A sum of squares for three coupled anharmonic coordinates

(a) A particle in three dimensions has H = −∇² + V with V = x⁴/2 + 4x²y² + y⁴/2 + x²z/4 + x²/4 + y²/4 + yz/4 + z²/2 (ħ²/2m = 1). E₀ is its lowest energy. Enclose E₀ between a sum of squares and a Gaussian.
(b) As in (a), with V = 4x⁴ + 4x²y² + y⁴/2 + x²z/4 + x²/4 + y²/4 + yz/4 + z²/2.
(c) As in (a), with V = 9x⁴ + 4x²y² + y⁴/2 + x²z/4 + x²/4 + y²/4 + yz/4 + z²/2.

Bounds are rounded outwards (lower ones down, upper ones up). Gaps and percentages come from the rounded numbers as printed.

(a) For any real vector field W, H = ΣAᵢ†Aᵢ + U with Aᵢ = ∂ᵢ + Wᵢ and U = V + div W − |W|². So E₀ ≥ min U.

W = (2x/3, 2y/3, 2z/3) has div W = 2 and |W|² = 4x²/9 + 4y²/9 + 4z²/9, so
  U = x⁴/2 + 4x²y² + y⁴/2 + x²z/4 − 7x²/36 − 7y²/36 + yz/4 + z²/18 + 2
    = (1/2)(x² + y²/2 + y/2 + z/4 − 13/36)² + (3/8)(y² − y/3 − z/6 − 25/54)² + (7/2)(xy − x/14)² + 25x²/168 + (1/6)(y + z/4 + 7/36)² + (1/288)(z + 7/3)² + 889/486
and E₀ ≥ 889/486 > 1.829.

W = (x, y, z/2) has div W = 5/2 and |W|² = x² + y² + z²/4, so
  U = x⁴/2 + 4x²y² + y⁴/2 + x²z/4 − 3x²/4 − 3y²/4 + yz/4 + z²/4 + 5/2
    = (1/2)(x² + 7y²/8 + y/8 + z/4 − 603/800)² + (15/128)(y² − 7y/15 − 14z/15 − 979/1500)² + (25/8)(xy − x/50)² + x²/400 + (7/240)(y + 2z + 137/350)² + 37827/17500
and E₀ ≥ 37827/17500 > 2.161.

Upper bound. Let ψ² be Gaussian with covariance C = [[α, 0, 0], [0, β, κ], [0, κ, δ]] and mean (0, y₀, z₀), so that its kinetic energy is tr C⁻¹/4. Here ⟨V⟩ = 3α²/2 + 4y₀²α + 4αβ + y₀⁴/2 + 3y₀²β + 3β²/2 + z₀α/4 + α/4 + y₀²/4 + β/4 + y₀z₀/4 + κ/4 + z₀²/2 + δ/2. With α = 1/3, β = 1/3, δ = 2/3, κ = 0, y₀ = 0 and z₀ = 0, E₀ ≤ (3/4 + 3/4 + 3/8) + (1/6 + 4/9 + 1/6 + 1/12 + 1/12 + 1/3) = 227/72 < 3.153.

So 2.161 ≤ E₀ ≤ 3.153, a gap of 32% of the zero-point energy. Numerically (uncertified) E₀ ≈ 3.0941. On the same scale the lower bounds 1.829 and 2.161 miss it by 41% and 30%, and the upper by 1.9%.

(b) W = (2x/3, 2y/3, 2z/3) has div W = 2 and |W|² = 4x²/9 + 4y²/9 + 4z²/9, so
  U = 4x⁴ + 4x²y² + y⁴/2 + x²z/4 − 7x²/36 − 7y²/36 + yz/4 + z²/18 + 2
    = 4(x² + y²/4 + y/8 + z/32 − 43/288)² + (1/4)(y² − y/2 − z/8 − 19/24)² + 2(xy − x/4)² + 7x²/8 + (3/8)(y + z/4 − 7/108)² + 7z²/288 + 3407/1944
and E₀ ≥ 3407/1944 > 1.75.

W = (15x/8, 9y/8, 5z/8) has div W = 29/8 and |W|² = 225x²/64 + 81y²/64 + 25z²/64, so
  U = 4x⁴ + 4x²y² + y⁴/2 + x²z/4 − 209x²/64 − 65y²/64 + yz/4 + 7z²/64 + 29/8
    = 4(x² + 11y²/32 + y/32 + z/32 − 105/256)² + (7/256)(y² − 11y/7 − 11z/7 − 45/56)² + (5/4)(xy − x/10)² + x²/320 + (19/224)(y + 12z/19 + 15/76)² + (5/1216)(z + 3/2)² + 187/64
and E₀ ≥ 187/64 > 2.92.

Upper bound. Here ⟨V⟩ = 12α² + 4y₀²α + 4αβ + y₀⁴/2 + 3y₀²β + 3β²/2 + z₀α/4 + α/4 + y₀²/4 + β/4 + y₀z₀/4 + κ/4 + z₀²/2 + δ/2. With α = 1/5, β = 2/5, δ = 4/5, κ = 0, y₀ = 0 and z₀ = 0, E₀ ≤ (5/4 + 5/8 + 5/16) + (12/25 + 8/25 + 6/25 + 1/20 + 1/10 + 2/5) = 1511/400 < 3.78.

So 2.92 ≤ E₀ ≤ 3.78, a gap of 23% of the zero-point energy. Numerically (uncertified) E₀ ≈ 3.706. On the same scale the lower bounds 1.75 and 2.92 miss it by 53% and 21%, and the upper by 2.0%.

(c) W = (2x/3, 2y/3, 2z/3) has div W = 2 and |W|² = 4x²/9 + 4y²/9 + 4z²/9, so
  U = 9x⁴ + 4x²y² + y⁴/2 + x²z/4 − 7x²/36 − 7y²/36 + yz/4 + z²/18 + 2
    = 9(x² + y²/9 + z/72 − 43/648)² + (7/18)(y² − z/28 − 13/18)² + 2x²y² + x² + (1/2)(y + z/4)² + (89/4032)(z − 7/89)² + 4223/2403
and E₀ ≥ 4223/2403 > 1.757.

W = (9x/4, 9y/8, 5z/8) has div W = 4 and |W|² = 81x²/16 + 81y²/64 + 25z²/64, so
  U = 9x⁴ + 4x²y² + y⁴/2 + x²z/4 − 77x²/16 − 65y²/64 + yz/4 + 7z²/64 + 4
    = 9(x² + 2y²/9 + z/72 − 401/1440)² + (1/18)(y² − z/2 − 293/320)² + x²/5 + (1/5)(y + 5z/8)² + (1/64)(z + 3/5)² + 26623/8192
and E₀ ≥ 26623/8192 > 3.249.

Upper bound. Here ⟨V⟩ = 27α² + 4y₀²α + 4αβ + y₀⁴/2 + 3y₀²β + 3β²/2 + z₀α/4 + α/4 + y₀²/4 + β/4 + y₀z₀/4 + κ/4 + z₀²/2 + δ/2. With α = 1/6, β = 1/3, δ = 2/3, κ = 0, y₀ = 0 and z₀ = 0, E₀ ≤ (3/2 + 3/4 + 3/8) + (3/4 + 2/9 + 1/6 + 1/24 + 1/12 + 1/3) = 38/9 < 4.223.

So 3.249 ≤ E₀ ≤ 4.223, a gap of 23% of the zero-point energy. Numerically (uncertified) E₀ ≈ 4.1557. On the same scale the lower bounds 1.757 and 3.249 miss it by 58% and 22%, and the upper by 1.6%.